Choosing N-representability conditions beyond P, Q and G: 8 electrons in 8 orbitals of the cation N[C+]1CO1 with its C3–O bond stretched to 2.10 Å

The cation C₂H₄NO⁺ (SMILES N[C+]1CO1, with its heavy atoms numbered from the left), with its C3–O bond stretched from 1.47 to 2.10 Å. Its heavy atoms lie in the xy plane. Bond lengths in Å: N–C2 1.29; C2–O 1.24; C3–H7, C3–H8 1.09. We keep 8 electrons in 8 localized RHF/6-31G orbitals, and freeze the other 22. Filled in the mean field: 1 = σ(C3–H7), 2 = σ(C3–H8), 3 = πz(C2–O), 4 = p(O). Empty: 5 = p(C3), 6 = πz*(N–C2–O), 7 = σ*(C3–H7), 8 = σ*(C3–H8).

H = Σ h_pq E_pq + ½ Σ (pq|rs)(E_pq E_rs − δ_qr E_ps), where E_pq = a_p†a_q + b_p†b_q, and a and b annihilate up and down electrons. Our bounds are for this finite model, defined by these rounded integrals, with h_pq = h_qp, (pq|rs) = (qp|rs) = (rs|pq) and all others zero. Repulsion integrals under 15 were replaced by their mean field. All energies are in millihartree.
h11 = −3533, h22 = −3533, h33 = −3447, h44 = −3510, h55 = −3281, h66 = −2601, h77 = −2532, h88 = −2532, h12 = −142, h13 = 10, h14 = 16, h15 = 74, h16 = 37, h17 = −304, h18 = −53, h23 = −10, h24 = 16, h25 = 74, h26 = −37, h27 = −53, h28 = −304, h36 = −293, h37 = −49, h38 = 49, h45 = 29, h57 = −8, h58 = −8, h67 = −40, h68 = 40, h78 = −42
(11|11) = 707, (11|22) = 426, (11|33) = 229, (11|44) = 252, (11|55) = 495, (11|66) = 251, (11|77) = 643, (11|88) = 406, (22|22) = 707, (22|33) = 229, (22|44) = 252, (22|55) = 495, (22|66) = 251, (22|77) = 406, (22|88) = 643, (33|33) = 639, (33|44) = 579, (33|55) = 306, (33|66) = 455, (33|77) = 220, (33|88) = 220, (44|44) = 641, (44|55) = 342, (44|66) = 403, (44|77) = 239, (44|88) = 239, (55|55) = 572, (55|66) = 302, (55|77) = 456, (55|88) = 456, (66|66) = 525, (66|77) = 238, (66|88) = 238, (77|77) = 650, (77|88) = 385, (88|88) = 650
(12|12) = 19, (15|15) = 45, (17|17) = 156, (18|18) = 20, (25|25) = 45, (27|27) = 20, (28|28) = 156, (34|34) = 28, (36|36) = 116, (45|45) = 75, (57|57) = 25, (58|58) = 25, (78|78) = 16
(11|12) = 17, (11|13) = 17, (11|16) = −37, (11|17) = 16, (11|27) = 26, (11|28) = 101, (11|36) = −18, (11|45) = 79, (11|67) = −19, (22|12) = 17, (22|17) = 101, (22|18) = 26, (22|23) = −17, (22|26) = 37, (22|28) = 16, (22|36) = −18, (22|45) = 79, (22|68) = 19, (33|15) = −18, (33|17) = 22, (33|25) = −18, (33|28) = 22, (33|36) = 124, (33|37) = 18, (33|38) = −18, (33|45) = −112, (44|15) = −19, (44|17) = 29, (44|25) = −19, (44|28) = 29, (44|36) = 122, (44|37) = 15, (44|38) = −15, (44|45) = −122, (55|12) = 15, (55|16) = −18, (55|17) = 112, (55|26) = 18, (55|28) = 112, (55|45) = 70, (55|67) = −16, (55|68) = 16, (66|16) = 18, (66|17) = 33, (66|26) = −18, (66|28) = 33, (66|36) = −36, (66|45) = −41, (77|13) = 17, (77|16) = −30, (77|17) = −36, (77|27) = 22, (77|28) = 94, (77|36) = −17, (77|45) = 70, (77|67) = −15, (88|17) = 94, (88|18) = 22, (88|23) = −17, (88|26) = 30, (88|28) = −36, (88|36) = −17, (88|45) = 70, (88|68) = 15
(12|18) = 16, (12|27) = 16, (15|25) = 23, (15|57) = 30, (15|58) = 15, (17|28) = 40, (17|45) = 25, (18|78) = 15, (25|57) = 15, (25|58) = 30, (27|78) = 15, (28|45) = 25, (36|45) = −51

How cheaply can we bound the energy E of the lowest singlet to within 4? The variational 2-RDM (two-electron reduced density matrix) lower bound, or bootstrap, is a semidefinite program. Its unknowns are the one- and two-body moments (expectation values), and it minimizes ⟨H⟩ under conditions that the true state meets. The moments that it finds, the minimizer, need not be those of any state. They can be taken real, and averaged over spin rotations. We start with the sum rules ⟨N⟩ = 8, ⟨E_pq N⟩ = 8⟨E_pq⟩ and ⟨S²⟩ = 0, and with ⟨O†O⟩ ≥ 0 for every O that removes two electrons (the P condition), adds two (Q) or moves one (G). At each step we try further conditions, going on to larger ones, up to a limit, if none gains much. We shortlist them by their results, and from that list keep the cheapest that meets the target, or else the cheapest that gains at least two thirds as much as the best.

For orbital 1, say, α1 = a1†a1, β1 = b1†b1, α1′ = 1 − α1, n1 = E11, m1 = 2 − n1, S1 is its spin, and z1, s1 and d1 project on zero, single and double occupation. A configuration lists the number of electrons in each orbital. The upper bound comes from a truncated configuration-interaction (CI) trial state, here multireference CISD (up to two electrons moved from 22220000 or 22111100), at −17644.33. Its main configurations, with their weights rounded down, are 22220000 93.8%, 22111100 1.2%, 22020200 1.0%, 22211000 0.86%, 02220020 0.66%, 20220002 0.66%. We build several such states with the help of full CI, which is affordable here, and pick one with a small error. Full CI also guides the search, by showing how much is left to gain. Numbers are computed in floating point unless they are called proved. Proved bounds are rounded outwards. Unproved energies and gains can be off by 1 in their last digit, as we round them so that they add up. Working uses the printed numbers, an expectation value given without working uses the unrounded moments, and a 0 may be a small number rounded.

Step 1. P, Q and G give −17655.87, which leaves a gap of 11.54. We show a few of the moments, rounded, in units of 10⁻⁴. We mostly pick ones that differ a lot from the trial state's, or that a test below depends on.
moment | meaning | trial state | minimizer
d5 | p(C3) doubly occupied | 96 | 199
m4 | holes in p(O) | 389 | 646
n5 | electrons in p(C3) | 441 | 709
m1m2 | holes in σ(C3–H7) times holes in σ(C3–H8) | 16 | 185
m3n6 | holes in πz(C2–O) times electrons in πz*(N–C2–O) | 590 | 733
n5n6 | electrons in p(C3) times electrons in πz*(N–C2–O) | 162 | 405
E54 | an electron from p(O) to p(C3) | 1031 | 1307
Against the trial state, the minimizer changes the terms of H that move no electrons by +22.8. Among the others, it saves most on moving an electron from p(O) to p(C3) (−4.3), then a pair from p(O) to p(C3) (−4.3), then a pair from σ(C3–H7) to σ*(C3–H7) (−3.9).
With K = n5 + n6 + n7 + n8 electrons excited, ⟨K(K − 1)⟩/⟨K⟩ would be 1 for double excitations alone. It is 0.96 in the trial state and 2.07 in the minimizer, whose excitations come in larger bunches.

Erdahl's T1 condition is ⟨O†O + OO†⟩ ≥ 0 for any sum O of products of three annihilators. The three-body terms cancel. T2 is like T1, but for products of a creator followed by two annihilators. The negative eigenvalues of the whole T1 matrix, over spin orbitals, add up to −3562 in those units, with most weight on products of the orbitals 157 (7%), 258 (7%), 346 (7%) and 156 (3%). Those of T2 add up to −15285, led by 4†17 (2%), 4†28 (2%), 5†36 (2%) and 1†28 (2%).

To find the numbered tests, we scan thousands of simple inequalities at the minimizer, and pick a few that it breaks, favouring short ones with a large estimated gain. For contrast, we sometimes add one that it meets.

(1) This tests the spins and occupations of πz(C2–O), p(C3) and πz*(N–C2–O) with the T2 operators u = b5†a3b6 and v = b5†b3a6, writing (u,v) for ⟨u†v + vu†⟩.
(u,u) = ⟨α3β5′β6 + α3′β5β6′⟩ = ⟨½ n6 + ¼ m3n5 − ¼ m3n6 − ¼ n5n6 + ⅓ S3·S5 − ⅓ S3·S6 − ⅓ S5·S6⟩ = ½(473) + ¼(239) − ¼(733) − ¼(405) + ⅓(−13) − ⅓(−109) − ⅓(−7) ≈ 46
(v,v) = ⟨β3β5′α6 + β3′β5α6′⟩ = ⟨½ n6 + ¼ m3n5 − ¼ m3n6 − ¼ n5n6 − ⅓ S3·S5 − ⅓ S3·S6 + ⅓ S5·S6⟩ = ½(473) + ¼(239) − ¼(733) − ¼(405) − ⅓(−13) − ⅓(−109) + ⅓(−7) ≈ 50
(u,v) = ⟨−a3†b6†b3a6⟩ = ⟨⅔ S3·S6⟩ = ⅔(−109) ≈ −73
For O = u + v, (O,O) = 46 + 50 + 2(−73) = −50, which is impossible. The trial state gives 2.5.

(2) An odd number of electrons in πz(C2–O), p(O) and πz*(N–C2–O) leaves a net spin. With Y = m3 + m4 − n6 − 1 and T = S3 + S4 + 2 S5 + S6, Y + 2Tz is odd, so its square is at least 1, and averaging over rotations gives 3Y² + 4T² ≥ 3.
⟨Y²⟩ = ⟨1 − m3 − m4 + 3 n6 + 2 z3 + 2 z4 + 2 d6 + 2 m3m4 − 2 m3n6 − 2 m4n6⟩ = 10000 − 479 − 646 + 3(473) + 2(147) + 2(137) + 2(145) + 2(186) − 2(733) − 2(361) = 9336
⟨T²⟩ = ⟨¾ s3 + ¾ s4 + 3 s5 + ¾ s6 + 2 S3·S4 + 4 S3·S5 + 2 S3·S6 + 4 S4·S5 + 2 S4·S6 + 4 S5·S6⟩ = ¾(185) + ¾(372) + 3(311) + ¾(182) + 2(8) + 4(−13) + 2(−109) + 4(−240) + 2(−16) + 4(−7) ≈ 213
⟨3Y² + 4T² − 3⟩ = 3(9336) + 4(213) − 30000 = −1140, which is impossible. The trial state gives 42.

(3) This tests the amplitude for moving a pair from σ(C3–H7) to σ(C3–H8) with the T2 operators u = E21a7, v = E12a7 and w = E87a7.
(u,u) = ⟨m1 − ½ m1m2 − ½ m1n7 + ½ m2n7 − 2 S1·S2⟩ = 253 − ½(185) − ½(421) + ½(96) − 2(4) = −10, which is already impossible
(v,v) = ⟨m2 − ½ m1m2 + ½ m1n7 − ½ m2n7 − 2 S1·S2⟩ = 253 − ½(185) + ½(421) − ½(96) − 2(4) = 315
(w,w) = ⟨½ n8 + d7 − ½ n7n8⟩ = ½(225) + 94 − ½(32) = 190.5
(u,v) = ⟨E21²⟩ = 104
(u,w) = ⟨½ E12E87⟩ = ½(−69) = −34.5
(v,w) = ⟨½ E21E87⟩ = ½(−13) = −6.5
For O = 4u − v + w, (O,O) = 16(−10) + 315 + 190.5 − 8(104) + 8(−34.5) − 2(−6.5) = −749.5, which is impossible. The trial state gives 677. Mixing in 749.5/1426.5 ≈ 53% of the trial state would repair it, so alone it can close at most that much of the gap.

T2′ extends T2 by letting each of its two squares add its own single annihilators, on any of the same orbitals, to O. Braces limit O to some orbitals. Three sets in braces give the orbitals for each of O's three factors. Doublet or quartet limits O to that spin. We can ask that a few orbitals have a positive reduced density matrix, with only the electron numbers and spins that the other orbitals can complete. Its higher moments are new unknowns, shared with any other condition on those orbitals.
A condition's cost is its number of Lagrange multipliers: one for an equation or inequality, and r(r + 1)/2 for each spin block with r rows, which makes 6304 for P, Q and G. Its least eigenvalue is that of its matrix at the current minimizer, in the moments' units, with a row for each distinct product of operators. Its gain is the rise in the bound when we add it and solve again. A density matrix has a row for each allowed state. Higher moments are chosen to make the least eigenvalue as large as possible, even where kept conditions share them.
To search for good orbitals for a type of condition, we estimate the gains of many choices, solve with up to three of the most promising, and list the best. Other candidates may just take the orbitals of a numbered test. In all we solve with 13 conditions, and list 9.
condition | cost | least eigenvalue | gain
(2) alone | 1 | – | 0.67
(3) alone | 1 | – | 0.11
T2 on {5}†{3}{6} | 4 | −32 | 0.39
T1 on {1,2,5,7} | 220 | −45 | 0.92
density matrices of {1,2,7}, {1,2,8} and {1,5,7} | 315 | −3.7 | 2.18
T2 on {3,5,6} | 423 | −33 | 0.42
T1 on {1,2}{5,8}{1,2,3,7,8} | 543 | −57 | 2.14
T2′ on {1,2,8}†{1,2}{7,8} | 606 | −31 | 1.13
doublet T1 on {1,5}{1,2,4}{1,2,4,7,8} | 703 | −64 | 1.69
We keep the density matrices of {1,2,7}, {1,2,8} and {1,5,7}, and the gap falls to 9.36.

Step 2.
moment | meaning | trial state | minimizer
m4 | holes in p(O) | 389 | 634
n5 | electrons in p(C3) | 441 | 696
m2m4 | holes in σ(C3–H8) times holes in p(O) | 14 | 292
m2n5 | holes in σ(C3–H8) times electrons in p(C3) | 66 | 339
E54 | an electron from p(O) to p(C3) | 1031 | 1331
⟨K(K − 1)⟩/⟨K⟩ is 1.82, against 0.96 in the trial state.

The negative eigenvalues of T1 add up to −2662, led by 258 (11%), 346 (8%), 157 (5%) and 128 (3%). Those of T2 add up to −11286, led by 4†28 (3%), 5†36 (2%), 4†25 (2%) and 2†45 (2%).

(4) This tests the amplitude for moving a pair from σ(C3–H8) to p(O) with the T2 operators u = b4†a2a8 and v = b2†a4a8.
(u,u) = ⟨α2β4′α8 + α2′β4α8′⟩ = ⟨½ m2 − ¼ m2m4 − ¼ m2n8 + ¼ m4n8 + ⅓ S2·S4 + ⅓ S2·S8 + ⅓ S4·S8⟩ = ½(256) − ¼(292) − ¼(398) + ¼(124) + ⅓(−11) + ⅓(−15) + ⅓(−8) ≈ −24.8, which is already impossible
(v,v) = ⟨β2′α4α8 + β2α4′α8′⟩ = ⟨½ m4 − ¼ m2m4 + ¼ m2n8 − ¼ m4n8 + ⅓ S2·S4 + ⅓ S2·S8 + ⅓ S4·S8⟩ = ½(634) − ¼(292) + ¼(398) − ¼(124) + ⅓(−11) + ⅓(−15) + ⅓(−8) ≈ 301
(u,v) = ⟨−a4†b4†b2a2⟩ = ⟨−½ E42²⟩ = −½(82) = −41
For O = 8u + v, (O,O) = 64(−24.8) + 301 + 16(−41) ≈ −1942, which is impossible. The trial state gives 804.

(5) This tests the amplitude for moving an electron from σ(C3–H7) to σ*(C3–H8) with the T2 operators u = E48a2, v = E41a2 and w = E46a2.
(u,u) = ⟨m2 − ½ m2m4 − ½ m2n8 + ½ m4n8 − 2 S4·S8⟩ = −12, which is already impossible
(v,v) = ⟨m4 + ½ m1m2 − ½ m1m4 − ½ m2m4 − 2 S1·S4⟩ = 453
(w,w) = ⟨m2 − ½ m2m4 − ½ m2n6 + ½ m4n6 − 2 S4·S6⟩ = 233
(u,v) = ⟨−½ E81m2 + E84E41⟩ = 89
(u,w) = ⟨−½ E86m2 + E84E46⟩ = −57
(v,w) = ⟨−½ E61m2 + E64E41⟩ = 28
For O = 5u − v + w, (O,O) = 25(−12) + 453 + 233 − 10(89) + 10(−57) − 2(28) = −1130, which is impossible. The trial state gives 1484. So alone it can close at most 1130/2614 ≈ 43% of the gap.

(6) An odd number of electrons in σ(C3–H8), p(C3) and σ*(C3–H8) leaves a net spin. With Y = m2 − n5 − n8 + 1 and T = S2 − S5 + S8, Y + 2Tz is odd, so 3Y² + 4T² ≥ 3.
⟨Y²⟩ = ⟨1 + 3 m2 − n5 − n8 + 2 z2 + 2 d5 + 2 d8 − 2 m2n5 − 2 m2n8 + 2 n5n8⟩ = 10000 + 3(256) − 696 − 218 + 2(111) + 2(183) + 2(89) − 2(339) − 2(398) + 2(139) = 9424
⟨T²⟩ = ⟨¾ s2 + ¾ s5 + ¾ s8 − 2 S2·S5 + 2 S2·S8 − 2 S5·S8⟩ = ¾(34) + ¾(330) + ¾(40) − 2(13) + 2(−15) − 2(2) = 243
⟨3Y² + 4T² − 3⟩ = 3(9424) + 4(243) − 30000 = −756, which is impossible. The trial state gives 47.

We solve with 22 conditions, and list 12. From a long list like this one we also drop some at random, but never the best of all.
condition | cost | least eigenvalue | gain
(6) alone | 1 | – | 0.47
(5) alone | 1 | – | 0.04
T2 on {4}†{2}{1,6,8} | 27 | −27 | 0.21
T1 on {2,5,8} | 37 | −40 | 0.64
density matrix of {2,5,8} | 105 | −2.7 | 1.05
(4) for every choice of orbitals | 336 | – | 0.24
T2′ on {2,4,8}†{2,4}{2,8} | 423 | −38 | 0.42
T1 on {1,2}{5,8}{1,2,3,7,8} | 543 | −50 | 1.12
doublet T1 on {1,2,4}{2,4,5,8}{2,4,5,8} | 595 | −52 | 1.12
T1 on {1,2,4,5,8} | 875 | −52 | 1.65
T2′ on {1,2,4,8}†{2,8}{4,5,8} | 1695 | −45 | 0.69
T1 on {2,4,8}{2,5,6,8}{1,2,4,5,8} | 1730 | −55 | 1.84
We keep T1 on {1,2,4,5,8}, and the gap falls to 7.71.

Step 3.
moment | meaning | trial state | minimizer
m4 | holes in p(O) | 389 | 577
n5 | electrons in p(C3) | 441 | 659
m3n6 | holes in πz(C2–O) times electrons in πz*(N–C2–O) | 590 | 727
m4n6 | holes in p(O) times electrons in πz*(N–C2–O) | 161 | 281
E54 | an electron from p(O) to p(C3) | 1031 | 1297
⟨K(K − 1)⟩/⟨K⟩ is 1.77, against 0.96 in the trial state.

The negative eigenvalues of T1 add up to −1871, led by 346 (7%), 356 (5%), 127 (5%) and 157 (5%).

(7) An odd number of electrons in πz(C2–O), p(O) and πz*(N–C2–O) leaves a net spin. With Y = m3 + m4 − n6 − 1 and T = S3 + S4 + S6, Y + 2Tz is odd, so 3Y² + 4T² ≥ 3.
⟨Y²⟩ = ⟨1 − m3 − m4 + 3 n6 + 2 z3 + 2 z4 + 2 d6 + 2 m3m4 − 2 m3n6 − 2 m4n6⟩ = 10000 − 456 − 577 + 3(466) + 2(152) + 2(122) + 2(143) + 2(187) − 2(727) − 2(281) = 9557
⟨T²⟩ = ⟨¾ s3 + ¾ s4 + ¾ s6 + 2 S3·S4 + 2 S3·S6 + 2 S4·S6⟩ = ¾(152) + ¾(334) + ¾(179) + 2(7) + 2(−113) + 2(−15) ≈ 257
⟨3Y² + 4T² − 3⟩ = 3(9557) + 4(257) − 30000 = −301, which is impossible. The trial state gives 25.8.

(8) Let T = S3 + S7 + S8, the spin of πz(C2–O), σ*(C3–H7) and σ*(C3–H8), and X = s3 − s7 − s8. If just 3 is singly occupied, X = 1 and a spin is left over, so T² ≥ ¾. Otherwise X ≤ 0. So T² ≥ ¾X.
⟨T² − ¾X⟩ = ⟨(3/2) s7 + (3/2) s8 + 2 S3·S7 + 2 S3·S8 + 2 S7·S8⟩ = (3/2)(38) + (3/2)(35) + 2(−20) + 2(−18) + 2(−1) = 31.5, so it holds. The trial state gives 70.

We solve with 12 conditions, and list 8.
condition | cost | least eigenvalue | gain
(7) alone | 1 | – | 0.25
(7) for every choice of orbitals | 56 | – | 0.25
density matrices of {1,2,3}, {1,3,6} and {1,6,7} | 315 | −2.1 | 0.19
T1 on {3,4,6,7,8} | 875 | −18 | 0.41
density matrix of {3,4,5,6} | 945 | −0.58 | 1.22
T1 on {1,4,7}{3,6,7}{5,6,8} | 1407 | −20 | 0.49
doublet T1 on {1,2,3,8}{1,2,7,8}{2,6,7,8} | 1711 | −32 | 0.42
T1 on {2,4,8}{2,5,6,8}{1,2,4,5,8} | 1730 | −24 | 0.34
The last addition has cut the gain of T1 on {2,4,8}{2,5,6,8}{1,2,4,5,8} from 1.84 to 0.34. We keep the density matrix of {3,4,5,6}, and the gap falls to 6.49.

Step 4.
moment | meaning | trial state | minimizer
m4 | holes in p(O) | 389 | 537
n5 | electrons in p(C3) | 441 | 615
m1n7 | holes in σ(C3–H7) times electrons in σ*(C3–H7) | 292 | 361
n6n7 | electrons in πz*(N–C2–O) times electrons in σ*(C3–H7) | 4 | 103
E54 | an electron from p(O) to p(C3) | 1031 | 1265
Against the trial state, the minimizer changes the terms of H that move no electrons by +19.6. Among the others, it saves most on moving an electron from p(O) to p(C3) (−3.4), then a pair from σ(C3–H8) to σ*(C3–H8) (−2.5), then a pair from p(O) to p(C3) (−2.5).
⟨K(K − 1)⟩/⟨K⟩ is 1.54, against 0.96 in the trial state.

The negative eigenvalues of T1 add up to −1367, led by 157 (6%), 356 (6%), 127 (5%) and 147 (4%). Those of T2 add up to −6242, led by 6†17 (2%), 2†25 (2%), 5†17 (2%) and 1†15 (2%).

(9) This tests the amplitude for moving an electron from σ(C3–H8) to πz*(N–C2–O) with the T2 operators u = b6†a1a7, v = b2†a1a7, w = b1†a1a7 and x = b1†a2a7.
(u,u) = ⟨α1β6′α7 + α1′β6α7′⟩ = ⟨½ n7 + ¼ m1n6 − ¼ m1n7 − ¼ n6n7 + ⅓ S1·S6 + ⅓ S1·S7 + ⅓ S6·S7⟩ = 4
(v,v) = ⟨α1β2′α7 + α1′β2α7′⟩ = ⟨½ m1 − ¼ m1m2 − ¼ m1n7 + ¼ m2n7 + ⅓ S1·S2 + ⅓ S1·S7 + ⅓ S2·S7⟩ = 16
(w,w) = ⟨α1β1′α7 + α1′β1α7′⟩ = ⟨½ m1 − z1 + ⅔ S1·S7⟩ = 8
(x,x) = ⟨β1′α2α7 + β1α2′α7′⟩ = ⟨½ m2 − ¼ m1m2 + ¼ m1n7 − ¼ m2n7 + ⅓ S1·S2 + ⅓ S1·S7 + ⅓ S2·S7⟩ = 168
(u,v) = ⟨b6†b2α1′ − b6†b2α7⟩ = ⟨⅓ E62m1 − ⅓ E62n7 − ⅙ E61E12 − ⅙ E72E67⟩ = −14
(u,w) = ⟨b6†b1α1′ − b6†b1α7⟩ = ⟨½ E61m1 − ⅓ E61n7 − ⅙ E71E67⟩ = −10
(u,x) = ⟨−a2†b6†b1a1⟩ = ⟨−½ E21E61⟩ = −4
(v,w) = ⟨b2†b1α1′ − b2†b1α7⟩ = ⟨½ E21m1 − ⅓ E21n7 − ⅙ E71E27⟩ = −3
(v,x) = ⟨−a2†b2†b1a1⟩ = ⟨−½ E21²⟩ = −36
(w,x) = ⟨−a2†a1 + a2†a1β1′ + a2†a1α7⟩ = ⟨−½ E21 + ½ E21m1 + ⅙ E21n7 − ⅙ E71E27⟩ = −3
For O = 6u + 5v + 4w + x, (O,O) = 36(4) + 25(16) + 16(8) + 168 + 60(−14) + 48(−10) + 12(−4) + 40(−3) + 10(−36) + 8(−3) = −1032, which is impossible. The trial state gives 211. So alone it can close at most 1032/1243 ≈ 83% of the gap.

We solve with 21 conditions, and list 12.
condition | cost | least eigenvalue | gain
(9) alone | 1 | – | 0.05
density matrices of {1,2,3}, {1,6,7}, {3,6,7} and {6,7,8} | 420 | −1.5 | 0.15
T1 on {7}{1,5,6}{1,2,3,4,5,7} | 513 | −21 | 0.28
T1 on {1,4,7}{3,6,7}{5,6,8} | 1407 | −7.4 | 0.07
doublet T1 on {2,5,7}{1,2,5,6}{1,5,6,7,8} | 1711 | −22 | 0.43
density matrices of {1,2,4,7} and {1,2,5,7} | 1890 | −0.52 | 0.70
T1 on {1,2,4,5,6,7} | 2695 | −24 | 0.66
T1 on {1,2,4,5}{2,5,6,7}{1,2,5,6,8} | 4302 | −23 | 0.78
T2′ on {1,2,3,5,6,8}†{1,7}{1,4,5,7} | 4381 | −25 | 0.23
T1 on {1,2,4,5,6,7,8} | 6958 | −27 | 1.15
T2′ on {1,2,5,6,7,8}†{1,5,7}{2,3,5,7} | 10530 | −26 | 0.64
quartet T2 on {1,2,3,4,5,6,7} | 10878 | −30 | 1.16
We keep T1 on {1,2,4,5}{2,5,6,7}{1,2,5,6,8}, and the gap falls to 5.71.

Step 5.
moment | meaning | trial state | minimizer
m4 | holes in p(O) | 389 | 519
n5 | electrons in p(C3) | 441 | 587
m4n5 | holes in p(O) times electrons in p(C3) | 529 | 726
E54 | an electron from p(O) to p(C3) | 1031 | 1240
E82² | a pair from σ(C3–H8) to σ*(C3–H8) | −1598 | −1749
⟨K(K − 1)⟩/⟨K⟩ is 1.45, against 0.96 in the trial state.

The negative eigenvalues of T1 add up to −870, led by 356 (9%), 238 (5%), 137 (5%) and 236 (4%). Those of T2 add up to −4058, led by 6†36 (2%), 2†25 (2%), 1†36 (2%) and 2†36 (2%).

We solve with 11 conditions, and list 9.
condition | cost | least eigenvalue | gain
density matrix of {1,2,5,8} | 945 | −0.24 | 0.36
T2′ on {1,2,3,6}†{3,5}{1,2,5,6} | 2891 | −9.3 | 0.06
doublet T1 on {1,2,5,6}{1,2,3,5,6,7,8}{2,3,4,5,6,7,8} | 10440 | −22 | 0.73
T2′ on {1,2,5,7,8} | 10455 | −21 | 0.56
quartet T2 on {1,2,3,4,5,6,7} | 10878 | −22 | 0.70
doublet T1 | 14196 | −24 | 0.95
all of T1 | 15792 | −24 | 1.06
T2′ on {1,2,3,5,6,7}†{1,2,3,5,6}{1,2,5,6,7} | 27531 | −36 | 0.81
T2′ on {1,2,3,4,5,6,7,8}†{1,4,5,6}{1,2,3,4,5,7} | 64396 | −60 | 1.84
We keep T2′ on {1,2,3,4,5,6,7,8}†{1,4,5,6}{1,2,3,4,5,7}, and the gap falls to 3.87.

These five additions cost 70833, and meet the target. Leaving out each addition in turn would lose 0.05, 0.07, 0.15, 0.08 and 1.84. So T1 on {1,2,4,5}{2,5,6,7}{1,2,5,6,8}, the costliest that the target can spare, could now be dropped, which would save 4302 and leave a gap of 3.95. For comparison, P, Q and G would leave 5.28 with all of T1 at a cost of 15792, or 2.44 with all of T2′ at a cost of 164856.

For the conditions that we kept, the Lagrange multipliers write H as a constant plus terms with nonnegative expectation values (a sum-of-squares certificate, too long to print). Rounding them and the trial state, checking in exact arithmetic and rounding the result outwards proves −17648.20 ≤ E ≤ −17644.32.
Evaluating the certificate in the trial state shows where the remaining gap is, rounded so as to add up: 0.48 in P, 0.29 in Q, 1.33 in G, 0.14 in the density matrices of {1,2,7}, {1,2,8} and {1,5,7}, 0.12 in T1 on {1,2,4,5,8}, 0.25 in the density matrix of {3,4,5,6}, 0.13 in T1 on {1,2,4,5}{2,5,6,7}{1,2,5,6,8} and 1.13 in T2′ on {1,2,3,4,5,6,7,8}†{1,4,5,6}{1,2,3,4,5,7}. Full CI gives −17646.56, so 2.23 of the gap is the trial state's own error.